An entropy bound for a polygonal well

(a) A particle in the plane has H = −∇² + N (ħ²/2m = 1), where N = max[|3y − 2x|, |−3x − 3y|]. Enclose its lowest energy E₀.
(b) As in (a), with N = max[|3x − y|, |3x + 3y|, |3y − 2x|].

Bounds are rounded outwards (lower ones down, upper ones up). Percentage gaps come from the rounded numbers as printed.

(a) Cut the polygon N ≤ 1 into triangles from the origin, which come in opposite pairs. Half of the polygon's sides are
  3y − 2x = 1 from (0, 1/3) to (−2/5, 1/15): area 1/15, |∇N|² = 13
  −3x − 3y = 1 from (−2/5, 1/15) to (0, −1/3): area 1/15, |∇N|² = 18
So its area is A = 2(1/15 + 1/15) = 4/15, and |∇N|² has the mean μ = 2(13/15 + 6/5)/(4/15) = 31/2.

The logarithmic Sobolev inequality and Gibbs's principle give βE₀ ≥ 2 + ln(πβ/Z) for every β > 0, where Z = ∫exp(−βN) = 2A/β². The best β makes the right side 3. The logarithmic Sobolev bound is E₀ ≥ 3(π/(2eA))^(1/3) = 3(15π/(8e))^(1/3) > 3.88.

The state exp(−aN²/2) has the energy μa + √(π/(4a)). The best width of the trial state gives E₀ ≤ 3(πμ/16)^(1/3) = 3(31π/32)^(1/3) < 4.35.

So 3.88 ≤ E₀ ≤ 4.35, a gap of 11% of the upper bound. A grid gives about 4.01 (uncertified).

(b) Half of the polygon's sides are
  3x − y = 1 from (2/7, −1/7) to (1/3, 0): area 1/42, |∇N|² = 10
  3x + 3y = 1 from (1/3, 0) to (0, 1/3): area 1/18, |∇N|² = 18
  3y − 2x = 1 from (0, 1/3) to (−2/7, 1/7): area 1/21, |∇N|² = 13
So its area is A = 2(1/42 + 1/18 + 1/21) = 16/63, and |∇N|² has the mean μ = 2(5/21 + 1 + 13/21)/(16/63) = 117/8.

The logarithmic Sobolev bound is E₀ ≥ 3(π/(2eA))^(1/3) = 3(63π/(32e))^(1/3) > 3.94.

The best width of the trial state gives E₀ ≤ 3(πμ/16)^(1/3) = 3(117π/128)^(1/3) < 4.27.

So 3.94 ≤ E₀ ≤ 4.27, a gap of 7.7% of the upper bound. A grid gives about 4.05 (uncertified).